Raising a lower bound a few Pauli strings at a time: 10 electrons in 8 orbitals of Cu(CN)(CO)

Cu(CN)(CO), linear at the metal. It lies along z. Bond lengths in Å: Cu–C2 1.83; C2–N 1.17. We keep 10 electrons in 8 localized RHF/def2-SVP orbitals, and freeze the other 46. Filled in the mean field: 1 = σ(Cu–C2), 2 = sp(N), 3 = dz²(Cu), 4 = πx(C2–N), 5 = πy(C2–N). Empty: 6 = σ*(Cu–C2), 7 = πx*(C2–N), 8 = πy*(C2–N).

We keep only the states in which each of the orbital pairs (3, 6), (4, 7) and (5, 8) holds one up and one down electron. Orbitals 1 and 2 stay full. Each electron is then a qubit, which is 0 in the first orbital of its pair and 1 in the second. Qubits 1, 2 and 3 are the pairs' up electrons, and 4, 5 and 6 their down electrons. Leaving out states can only raise the energy, so a lower bound for these qubits is not one for the whole active space. In Pauli strings, with rounded coefficients in millihartree and without its constant or any very small terms, H is defined as the average of this sum and its image under the exchange of qubits 1 ↔ 4, 2 ↔ 5 and 3 ↔ 6:
−144 X1 − 687 Z1 + 51 X2 − 426 Z2 + 51 X3 − 426 Z3 + 8 X1X2 − 3 X1Z2 + 2 Z1X2 − 2 Z1Z2 + 8 X1X3 − 3 X1Z3 + 2 Z1X3 − 2 Z1Z3 + 69 X1X4 + 157 X1Z4 + 101 Z1Z4 + 8 X1X5 − 3 X1Z5 − 3 Z1X5 + 8 X1X6 − 3 X1Z6 − 3 Z1X6 + 208 X2X3 − 14 X2Z3 − 4 Y2Y3 − 14 Z2X3 + 5 Z2Z3 + 150 X2X5 − 20 X2Z5 + 8 Z2Z5 + 241 X2X6 − 16 X2Z6 − 16 Z2X6 + 11 Z2Z6 + 150 X3X6 − 20 X3Z6 + 8 Z3Z6

E₀ is the lowest eigenvalue of this H. Its energy is linear in the moments, the expectation values of Pauli strings. As H is real, we can take the state to be real, so that strings with an odd number of Y's have moment zero. We also average the state over the exchange, so that a string and its image have the same moment. Minimizing ⟨H⟩ over all values of the moments that meet a chosen set of necessary conditions is a semidefinite program, and gives a lower bound (the moment or sum-of-squares hierarchy, or bootstrap).

The conditions that we impose are:
- Box bounds: every moment is within ±1.
- The square O†O has ⟨O†O⟩ ≥ 0 for every real combination O of the operators in a chosen basis, so that their moment matrix ⟨A†B⟩ is positive semidefinite. The basis can hold 1 and any string on one or two qubits, times i if it has an odd number of Y's. Products follow from X² = Y² = Z² = 1, XY = iZ, YZ = iX and ZX = iY. A moment enters the program when it first appears in H or in a condition, so a larger basis can bring new unknowns. So we test a candidate on the known part of its matrix, leaving out the operators whose products with it are new moments.

This H is small enough to diagonalize, so we do that first. To make a trial state, we take the main kets of the exact lowest state, and optimize and round their amplitudes. This trial state, which we don't normalize, gives an upper bound. Its kets give the qubits in order, with Z = 1 on 0 and Z = −1 on 1.
ψ = 200|000000⟩ − 28|010010⟩ − 28|001001⟩ − 18|001010⟩ − 18|010001⟩ − 11|011000⟩ − 11|000011⟩ − 10|100100⟩ + 8|011011⟩ − 3|100000⟩ − 3|000100⟩ + |110110⟩ + |101110⟩ + |110101⟩ + |101101⟩
Its energy is U ≈ −1488.835, and its correlation energy, counted from its first ket, is 79. By the gap we mean U minus the lower bound, and by a gain or loss a rise or fall of the lower bound. We also use E₀ to judge our progress and decide when to stop.

We start with these operators in the basis:
Basis: 1, X1, Z1, X2, Z2, X3, Z3, X4, Z4, X5, Z5, X6, Z6
The bound is then −1838.

At each step we look for single operators or small groups that would rule out the current minimizer, and shortlist them, mainly by cheap estimates that use ψ. We try each candidate by solving again, and keep the one that raises the bound most per operator. Those that we show or work through are picked afterwards: the winner, and a sample that favours large gains and violations. Choices are made before rounding, and ties or very near ties are broken arbitrarily. Gains, losses and computed bounds follow from the rounded gaps, so a very small gain or loss shows as zero. Moments, matrix entries, weights and other diagnostics are each rounded from unrounded values, so they can disagree in the last digits, or show as zero when small. Numbers are computed in floating point unless they are called proved. Proved bounds are rounded outwards, and the windows between them come from the printed numbers, as do percentages. By the minimizer we mean the optimal moments, taken near their analytic centre if they aren't unique.

The dual solution is a certificate: it writes ⟨H⟩ as the bound plus nonnegative terms, such as weighted squares. A term's slack is its value in ψ, so the slacks add up to the gap and show where the bound, or ψ, falls short. In a tight certificate, an operator's square can therefore have a large weight only if the operator nearly annihilates ψ. A certificate's split into squares isn't unique, so squares that we quote in different places can come from different splits. If a square averages to −v at the minimizer, forcing it up to zero should raise the bound by about kv²/2, where k is its stiffness. A new operator often gains more than that, since it allows other squares too. One extra solve gives the stiffness of every square: 1/k = gᵀ(∇²Φ)⁻¹g, where g is the gradient of that average with respect to the independent moments, and Φ = −μ Σ log det is the interior-point solver's barrier, summed over the blocks and scalar inequalities, at the central path's point with μ = gap/200. These estimates can be a poor guide, so we leave them out of a step's table, or its set of worked examples, if that has an estimate far above the gap.

Step 1. The gap is 349. We try 34 candidates, and show 13.
(a) The minimizer has ⟨X2X3⟩ = 1 (−0.06 in ψ; coefficient 208 in ⟨H⟩, counting every term with this moment) and ⟨Z2⟩ = 1.00. For O = X2 + 0.7 iY2 − 0.7 X3,
⟨O†O⟩ = 1.98 − 1.4⟨Z2⟩ − 1.4⟨X2X3⟩ = 1.98 − 1.40 − 1.40 = −0.82, against 0.75 in ψ.
Adding iY2 would give the enlarged matrix the lowest eigenvalue −0.55, whose eigenvector's square has stiffness 140, which suggests a gain of 21. It gains 152.
(b) The minimizer has ⟨Y2Y3⟩ = 1 (0.15 in ψ; coefficient −4 in ⟨H⟩) and ⟨Z3⟩ = 1.00. For O = X2 + iY2 − X3 − iY3,
⟨O†O⟩ = 4 − 2⟨Z2⟩ − 2⟨X2X3⟩ − 2⟨Y2Y3⟩ − 2⟨Z3⟩ = 4.00 − 2.00 − 2.00 − 2.00 − 2.00 = −4.00, against 0.05 in ψ.
Adding iY2 and iY3 would give eigenvalue −1.0 and stiffness 57, so we expect 29. They gain 257, and separately they gain 152 and 152.
Gains from other candidates: iY3 → 152; iY5 → 152; iY6 → 152; Z1X4 → 79; X2X3, Y2Y3 and Z2Z3 → 37; iX2Y3 → 36; iZ2Y3 → 101; iY2X5 → 71; Z2X5 → 71; iY5Z6 and iZ5Y6 → 119; iZ5Y6 → 101.
We keep iY2. To see why iY2 and X2 go together, note that iY2|000000⟩ = −X2|000000⟩. So this ket of ψ is annihilated by iY2 + X2. Its square averages to 0.12 in ψ, against 1.0 for iY2 alone. The new certificate has iY2 in the square of X2 + 0.91 iY2 + 0.46 X6 + 0.36 X5 + …, with weight 208.

Step 2. The gap is 197.0. We try 29 candidates, and show 10.
(a) The minimizer has ⟨X3X6⟩ = −1.00 (−0.26 in ψ; coefficient 150 in ⟨H⟩) and ⟨Z3⟩ = 1.00. For O = Z6 + 0.7 iX3Y6 − 0.7,
⟨O†O⟩ = 1.98 + 1.4⟨X3X6⟩ − 1.4⟨Z3⟩ = 1.98 − 1.40 − 1.40 = −0.82, against 0.31 in ψ.
Adding iX3Y6 would bring in the new moments ⟨Y3Y6⟩ and ⟨Y2X3Y6⟩, and give eigenvalue −0.54 and stiffness 3300, so we expect 481, except that a gain can't exceed the gap. It gains 77.4.
(b) The minimizer has ⟨Y2Y3⟩ = 1 (0.15 in ψ; coefficient −4 in ⟨H⟩), ⟨X2X3⟩ = 0.20 and ⟨Z2Z3⟩ = 0.92. For O = Z6 + 0.8 iY5X6 − 0.7 Z5,
⟨O†O⟩ = 2.13 − 1.6⟨Y2Y3⟩ − 1.4⟨Z2Z3⟩ − 1.12⟨X2X3⟩ = 2.13 − 1.60 − 1.29 − 0.22 = −0.98, against 0.70 in ψ.
Adding iY5X6 would bring in the new moment ⟨Y2X3Y5⟩, and give eigenvalue −0.59 and stiffness 31, so we expect 5.4. It gains 4.2. The new minimizer satisfies this square mainly by moving ⟨Y2Y3⟩ from 1 to 0.00.
Gains from other candidates: iY3 → 104.6; iY6 → 101.4; iZ1Y2 and iZ1Y3 → 69.2; Z1Z4 → 20.9; iZ2Y3 → 45.2; iY3X6 → 77.4; Y3Y6 and Z3Z6 → 77.8; iZ5Y6 → 45.1.
We keep iY3. Note that iY3|000000⟩ = −X3|000000⟩. So this ket of ψ is annihilated by iY3 + X3. Its square averages to 0.12 in ψ, against 1.0 for iY3 alone. The new certificate has iY3 in the square of X3 + 0.93 iY3 + 0.33 X6 + 0.24 X5 + …, with weight 203.

Step 3. The gap is 92.4. We try 29 candidates, and show 9.
(a) The minimizer has ⟨X1X4⟩ = −0.89 (−0.10 in ψ; coefficient 69 in ⟨H⟩) and ⟨Z1Z2⟩ = 0.99. For O = Z1 − 0.7 Z2 + 0.7 iY1X4,
⟨O†O⟩ = 1.98 − 1.4⟨Z1Z2⟩ + 1.4⟨X1X4⟩ = 1.98 − 1.39 − 1.25 = −0.66, against 0.54 in ψ.
Adding iY1X4 would bring in the new moments ⟨Y1Y4⟩, ⟨Y1Y2X4⟩ and ⟨Y1Y3X4⟩. It gains 56.4.
(b) The minimizer has ⟨Z1⟩ = 0.97. For O = X1 + 0.7 iY1 + 0.7 X4,
⟨O†O⟩ = 1.98 − 1.4⟨Z1⟩ + 1.4⟨X1X4⟩ = 1.98 − 1.36 − 1.25 = −0.63, against 0.45 in ψ.
Adding iY1 would bring in the new moments ⟨Y1Y2⟩ and ⟨Y1Y3⟩. It gains 79.9.
Gains from other candidates: iY4 → 79.9; iX1Y4 → 56.4; X1Z4 → 79.8; Z1X4 → 79.8; iY1Z6 → 46.1; iX2Y3 and iY2X3 → 1.4; iY4Z6 → 46.8.
We keep iY1. Note that iY1|000000⟩ = −X1|000000⟩. So this ket of ψ is annihilated by iY1 + X1. Its square averages to 0.011 in ψ, against 1.0 for iY1 alone. The new certificate has iY1 in the square of X1 + 0.99 iY1 + 0.45 Z1 − 0.77 + …, with weight 154.

Step 4. The gap is 12.48. We try 29 candidates, and show 12.
Terms with most slack, taking at most one from each block: the square of X1 + 0.99 iY1 + 0.55 Z1 − 0.71 + … with weight 120 has 4.7.
(a) The minimizer has ⟨Z3Z6⟩ = 0.71 (0.96 in ψ) and ⟨Z3⟩ = 0.925. For O = Z3 + Z6 − Z3Z6 − 1,
⟨O†O⟩ = 4 + 4⟨Z3Z6⟩ − 8⟨Z3⟩ = 4.00 + 2.84 − 7.40 = −0.56, against 0.32 in ψ.
Adding Z3Z6 would bring in 4 new moments, and give eigenvalue −0.14 and stiffness 480, so we expect 4.7. It gains 1.13.
(b) The minimizer has ⟨Z2Z3⟩ = 1 (0.90 in ψ) and ⟨X3X6⟩ = −0.28. For O = X6 + iZ5Y6 + 0.3 X3,
⟨O†O⟩ = 2.09 − 2⟨Z2Z3⟩ + 0.6⟨X3X6⟩ = 2.090 − 2.000 − 0.168 = −0.078, against 0.15 in ψ.
Adding iZ5Y6 would bring in the new moments ⟨Y1Z5Y6⟩, ⟨Z2Y3Y5⟩ and ⟨Z2Y3Y6⟩, and give eigenvalue −0.055 and stiffness 340, so we expect 0.51. It gains 0.38. The new minimizer satisfies this square mainly by moving ⟨Z2Z3⟩ from 1 to 0.943.
Gains from other candidates: X1X4 → 5.17; X1Z4 → 5.18; Z1Z5 → 0.32; X2X5 → 1.14; Z2Z5 → 1.13; X2Z6 and iY2Z6 → 0.97; X3Z5 → 0.43; Z3Z5 → 0.90; X3X6 → 1.14; X3Z6 → 1.29.
We keep X1Z4. Note that X1Z4|000000⟩ = X1|000000⟩. So this ket of ψ is annihilated by X1Z4 − X1. Its square averages to 0.011 in ψ, against 1.0 for X1Z4 alone. The new certificate has X1Z4 in the square of X1 + 0.56 iY1 − 0.44 X1Z4 + 0.19 Z4 + …, with weight 285, and its cross terms with X1Z4 supply −48 of the coefficient −144 of ⟨X1⟩ in ⟨H⟩.

Step 5. The gap is 7.30. We try 30 candidates, and show 9.
Terms with most slack: the square of X2 + X3 + 0.78 iY2 + 0.87 + … with weight 48 has 3.7.
The off-diagonal moments that lower the minimizer's energy most, relative to ψ, are ⟨X2X6⟩ = −0.168 (−0.147 in ψ; coefficient 241 in ⟨H⟩), ⟨X2X5⟩ = −0.281 (−0.255 in ψ; coefficient 150 in ⟨H⟩) and ⟨X3X6⟩ = −0.281 (−0.255 in ψ; coefficient 150 in ⟨H⟩).
add | lowest eigenvector of the enlarged matrix | eigenvalue −v | eigenvector's square in ψ | k | kv²/2 | gain
iY6 | 0.5 X6 + 0.5 X1Z4 − 0.5 X1 + 0.5 iY6 + … | −0.0033 | 0.0026 | 850 | <0.01 | 0.00
X2Z3 | 0.7 iY2 + 0.5 X2Z3 − 0.4 iY3 − 0.3 X3 + … | −0.040 | 0.043 | 930 | 0.74 | 0.47
iY2Z3 | 0.8 X2 + 0.6 iY2Z3 + 0.2 X5 + 0.2 iY2 + … | −0.063 | 0.039 | 600 | 1.2 | 1.30
X2Z5 | 0.8 X2 + 0.4 iY2 − 0.4 X2Z5 + 0.2 X5 + … | −0.054 | 0.022 | 2900 | 4.2 | 1.20
Z2Z5 | 0.5 Z2 + 0.5 Z5 − 0.5 Z2Z5 − 0.5 | −0.14 | 0.080 | 640 | 6.3 | 1.04
X2Z6 | 0.8 X2 + 0.4 iY2 − 0.4 X2Z6 + 0.1 X6 + … | −0.024 | 0.036 | 3100 | 0.89 | 0.39
Z2Z6 | 0.5 Z2 + 0.5 Z6 − 0.5 Z2Z6 − 0.5 | −0.14 | 0.036 | 430 | 4.2 | 0.81
X3X6 | 0.4 Z3 + 0.4 Z6 − 0.2 X3X6 − 0.8 + … | −0.048 | 0.026 | 2800 | 3.2 | 1.05
Z3Z6 | 0.5 Z3 + 0.5 Z6 − 0.5 Z3Z6 − 0.5 | −0.14 | 0.080 | 640 | 6.3 | 1.04
We keep iY2Z3.

Step 6. The gap is 6.00. We try 29 candidates, and show 7.
The minimizer has ⟨Y2Y3⟩ = 0.175 (0.155 in ψ; coefficient −4 in ⟨H⟩), ⟨X2X3⟩ = −0.060 and ⟨Z2Z3⟩ = 0.897. For O = X2 − X3 + iY2Z3 − iZ2Y3,
⟨O†O⟩ = 4 − 4⟨X2X3⟩ − 4⟨Z2Z3⟩ − 4⟨Y2Y3⟩ = 4.000 + 0.240 − 3.588 − 0.700 = −0.048, against 0.038 in ψ.
Adding iZ2Y3 would bring in the new moment ⟨Y1Z2Y3⟩, and give eigenvalue −0.019 and stiffness 5100, so we expect 0.92. It gains 1.23.
Gains from other candidates: iY5 → 0.00; iY5 and Z2X5 → 1.08; iY6 → 0.00; Z2Z5 → 0.52; Z2Z6 → 0.59; Z3Z6 → 0.54.
We keep iZ2Y3. The new certificate has iZ2Y3 in the square of X2 + 0.82 iY2 + 0.28 X5 − 0.25 iZ2Y3 + …, with weight 182.

Step 7. The gap is 4.77. We try 29 candidates, and show 9.
Off the diagonal, the energy is lowered most by ⟨X2X6⟩ = −0.163 (−0.147 in ψ; coefficient 241 in ⟨H⟩), ⟨X2X5⟩ = −0.276 (−0.255 in ψ; coefficient 150 in ⟨H⟩) and ⟨X3X6⟩ = −0.276 (−0.255 in ψ; coefficient 150 in ⟨H⟩).
add | eigenvector | −v | in ψ | k | kv²/2 | gain
X2X5 | 0.4 Z2 + 0.4 Z5 − 0.2 X2X5 − 0.8 + … | −0.046 | 0.026 | 2500 | 2.6 | 0.55
X2Z5, iY2Z5 | 0.5 X2 + 0.5 iY2 − 0.5 X2Z5 − 0.5 iY2Z5 + … | −0.13 | 0.080 | 500 | 4.2 | 1.43
iY2Z5 | 0.5 iY2 + 0.5 X2 − 0.4 iY2Z5 − 0.3 iZ2Y3 + … | −0.021 | 0.047 | 2200 | 0.49 | 0.17
Z2Z5 | 0.5 Z2 + 0.5 Z5 − 0.5 Z2Z5 − 0.5 | −0.13 | 0.080 | 500 | 4.2 | 0.50
iY3X5 | 0.6 Z3 + 0.5 Z6 + 0.09 iY3X5 − 0.6 + … | −0.0067 | 0.10 | 1500 | 0.03 | 0.06
iY3Z5 | 0.5 iZ2Y3 − 0.4 iY3 + 0.4 X3 + 0.4 iY3Z5 + … | −0.023 | 0.043 | 1900 | 0.50 | 0.17
X3Z6 | 0.8 X3 + 0.4 iY3 − 0.4 X3Z6 + 0.2 X6 + … | −0.051 | 0.022 | 2600 | 3.4 | 0.60
X3Z6, iY3Z6 | 0.5 X3 + 0.5 iY3 − 0.5 X3Z6 − 0.5 iY3Z6 + … | −0.13 | 0.080 | 500 | 4.2 | 1.43
Z3Z6 | 0.5 Z3 + 0.5 Z6 − 0.5 Z3Z6 − 0.5 | −0.13 | 0.080 | 500 | 4.2 | 0.50
We keep X2Z5 and iY2Z5. Note that X2Z5|000000⟩ = X2|000000⟩. So this ket of ψ is annihilated by X2Z5 − X2. Its square averages to 0.12 in ψ, against 1.0 for X2Z5 alone. The new certificate has X2Z5 in the square of X2 + 0.69 iY2 − 0.62 X2Z5 − 0.37 iY2Z5 + …, with weight 27.

Step 8. The gap is 3.34. We try 29 candidates, and show 10.
Terms with most slack: the square of X3 + 0.86 iY3 + 0.84 iY2 + 0.78 X2 + … with weight 39 has 1.8.
add | eigenvector | −v | in ψ | k | kv²/2 | gain
iY5 | 0.5 X2Z5 + 0.5 iY5 + 0.5 X5 + 0.3 iY2Z5 + … | −0.086 | 0.0045 | 130 | 0.48 | 0.84
X2Z3 | 0.5 iY2Z3 + 0.5 X2Z3 − 0.4 X3 − 0.3 iY3 + … | −0.0074 | 0.0078 | 6000 | 0.16 | 0.13
Z2X3 | 0.6 Z2X3 − 0.5 X2Z5 + 0.4 iZ2Y3 − 0.3 iY2Z5 + … | −0.020 | 0.015 | 2500 | 0.50 | 0.32
Z2X6 | 0.5 Z2X6 − 0.5 X6 + 0.4 X2 − 0.4 X2Z5 + … | −0.034 | 0.035 | 810 | 0.47 | 0.59
iY3Z5 | 0.5 X3 + 0.5 iY3 + 0.4 X2Z5 − 0.2 iY3Z5 + … | −0.0055 | 0.0080 | 11000 | 0.17 | 0.17
Z3X5 | 0.6 iZ2Y3 + 0.5 Z3X5 − 0.4 X5 − 0.3 iY3 + … | −0.028 | 0.034 | 860 | 0.34 | 0.22
X3X6 | 0.4 Z3 + 0.4 Z6 − 0.2 X3X6 − 0.8 + … | −0.046 | 0.026 | 3500 | 3.7 | 0.97
X3Z6 | 0.8 X3 + 0.4 iY3 − 0.4 X3Z6 + 0.2 X6 + … | −0.051 | 0.020 | 3600 | 4.7 | 1.09
Z3Z6 | 0.5 Z3 + 0.5 Z6 − 0.5 Z3Z6 − 0.5 | −0.13 | 0.080 | 1000 | 8.5 | 0.92
Z5X6 | 0.6 X2 + 0.5 Z5X6 − 0.4 X2Z5 − 0.4 X6 + … | −0.079 | 0.025 | 340 | 1.1 | 0.48
We keep X3Z6. The new certificate has X3Z6 in the square of X3 + 0.57 iY3 − 0.42 X3Z6 + 0.26 X6 + …, with weight 15.

Step 9. The gap is 2.247. We try 29 candidates, and show 10.
(a) The minimizer has ⟨X2Z3X6⟩ = −0.40 (−0.16 in ψ; coefficient 0 in ⟨H⟩), ⟨Z2⟩ = 0.94, ⟨Z3⟩ = 0.94 and ⟨X2X6⟩ = −0.17. For O = X5 + 0.9 iY5 + 0.9 X3Z6 − 0.7 X3,
⟨O†O⟩ = 3.11 − 1.8⟨Z2⟩ + 1.8⟨X2Z3X6⟩ − 1.4⟨X2X6⟩ − 1.26⟨Z3⟩ = 3.11 − 1.69 − 0.72 + 0.24 − 1.18 = −0.24, against 0.15 in ψ.
Adding iY5 would bring in 4 new moments, and give eigenvalue −0.15 and stiffness 110, so we expect 1.2. It gains 1.001.
(b) The minimizer has ⟨X2Z3X6⟩ = −0.401 (−0.16 in ψ; coefficient 0 in ⟨H⟩) and ⟨Z3⟩ = 0.935. For O = X5 − 0.9 Z3X5 + 0.4 X3Z6,
⟨O†O⟩ = 1.97 − 1.8⟨Z3⟩ + 0.8⟨X2Z3X6⟩ = 1.970 − 1.683 − 0.321 = −0.034, against 0.15 in ψ.
Adding Z3X5 would bring in 8 new moments, and give eigenvalue −0.11 and stiffness 250, so we expect 1.5. It gains 0.668.
Gains from other candidates: iY6 → 0.628; Z2Z3 and Z2Z6 → 0.054; Z2X6 → 0.805; X3X5 → 0.191; iZ4Y6 → 0.277; X5Z6 → 0.247; iY5Z6 → 0.185; Z5X6 → 0.509.
We keep iY5.

Step 10. The gap is 1.246. We try 30 candidates, and show 9.
add | eigenvector | −v | in ψ | k | kv²/2 | gain
X2Z3 | 0.6 iY2Z3 + 0.5 X2Z3 − 0.5 X3Z6 − 0.3 iY3 + … | −0.043 | 0.029 | 450 | 0.42 | 0.246
Z2X5 | 0.5 Z2X5 − 0.5 X3 − 0.5 iY3 + 0.3 X2 + … | −0.020 | 0.0022 | 200 | 0.040 | 0.205
X2Z6, Z2X6, iY3Z5 | 0.6 X2Z6 − 0.6 iZ2Y3 + 0.3 iY2Z5 − 0.3 Z2X6 + … | −0.047 | 0.037 | 170 | 0.19 | 0.447
iY2Z6 | 0.6 iY3 − 0.6 iY2Z6 + 0.4 X3 + 0.3 iY2Z3 + … | −0.069 | 0.011 | 330 | 0.79 | 0.166
iY3Z4 | 0.7 iY3Z4 + 0.7 X3 + 0.2 X6 − 0.2 iZ2Y3 + … | −0.024 | 0.0074 | 280 | 0.081 | 0.058
X3Z5, iY3Z5, Z5X6 | 0.5 X3Z5 + 0.5 iY3Z5 − 0.5 X3Z6 − 0.3 iY3 + … | −0.039 | 0.029 | 290 | 0.22 | 0.305
Z3X5 | 0.6 iY2 − 0.4 iY2Z3 + 0.3 iZ2Y3 − 0.3 Z3X5 + … | −0.0083 | 0.019 | 1200 | 0.041 | 0.199
iZ3Y5 | 0.6 iY2 − 0.5 iY3 − 0.4 iY5 + 0.2 iZ3Y5 + … | −0.0022 | 0.00062 | 15000 | 0.036 | 0.264
iZ3Y6 | 0.5 iY5 − 0.5 iZ3Y6 + 0.4 X5 − 0.3 X6 + … | −0.067 | 0.0051 | 350 | 0.79 | 0.248
We keep iZ3Y5.

Step 11. The gap is 0.982. We try 29 candidates, and show 7.
Terms with most slack: the square of X3 + 0.97 X2 + 0.93 iY3 + 0.73 X5 + … with weight 93 has 0.48.
The minimizer has ⟨Y2Z3Y6⟩ = 0.263 (0.16 in ψ; coefficient 0 in ⟨H⟩), ⟨Z2X3X5⟩ = −0.12 (−0.16 in ψ; coefficient 0 in ⟨H⟩), ⟨Z2Z5⟩ = 0.959 and ⟨Z3Z6⟩ = 0.92. For O = iY2 + 0.9 X2Z5 − 0.8 iZ3Y6 − 0.6 X6,
⟨O†O⟩ = 2.81 − 1.8⟨Z2Z5⟩ − 1.6⟨Y2Z3Y6⟩ − 1.08⟨Z2X3X5⟩ − 0.96⟨Z3Z6⟩ = 2.810 − 1.726 − 0.421 + 0.130 − 0.883 = −0.090, against 0.081 in ψ.
Adding iZ3Y6 would bring in the new moments ⟨Y3Y6⟩, ⟨Y1Z3Y6⟩ and ⟨Y2Z3Z5Y6⟩, and give eigenvalue −0.079 and stiffness 140, so we expect 0.44. It gains 0.424.
Gains from other candidates: iY6 → 0.389; iZ1Y3 → 0.058; iY1X4 → 0.076; iZ1Y6 → 0.029; iY2Z6 → 0.166; iY3Z6 → 0.221.
We keep iZ3Y6.

With 12 operators added, the bound is −1489.393 and the gap is 0.558. We stop here, because little is left to gain in this way.

Putting every allowed operator into the basis would leave a gap of 0.391.

To see which of the first 10 choices still matter, we take each out of the final basis in turn:
operators | gain when added | loss if removed now
iY2 | 152 | 0.955
iY3 | 104.6 | 10.67
iY1 | 79.9 | 6.36
X1Z4 | 5.18 | 4.84
iY2Z3 | 1.30 | 0.318
iZ2Y3 | 1.23 | 0.025
X2Z5, iY2Z5 | 1.43 | 1.751
X3Z6 | 1.09 | 1.595
iY5 | 1.001 | 0.999
iZ3Y5 | 0.264 | 0.440

The sum-of-squares certificate for the conditions that we chose, rounded to rational numbers and verified in exact arithmetic, proves E₀ ≥ −1489.394. These are some of its main squares:
weight | operator | slack
340 | X1 + 0.75 iY1 − 0.25 X1Z4 + 0.22 Z4 + … | 0.12
233 | X3 + 0.72 iY3 + 0.43 X5 + 0.41 iY5 + … | 0.21
141 | X5 + 0.88 iY5 − 0.3 iY2Z5 + 0.2 X2 + … | 0.09
19 | iY2 + 0.66 X2 − 0.6 iY5 + 0.33 X3Z6 + … | 0.02
14 | iY3 − 0.79 iY2Z5 + 0.68 X3Z6 − 0.62 X2Z5 + … | 0.03
6.5 | X2Z5 + 0.62 iY2Z5 + 0.5 Z1 + 0.48 X3Z6 + … | 0.01

With the trial state, we have proved −1489.394 ≤ E₀ ≤ −1488.835, a window of 0.559, or 0.71% of ψ's correlation energy. Our earlier diagonalization gave E₀ ≈ −1489.227, so the lower bound is off by 0.167 and the upper by 0.392.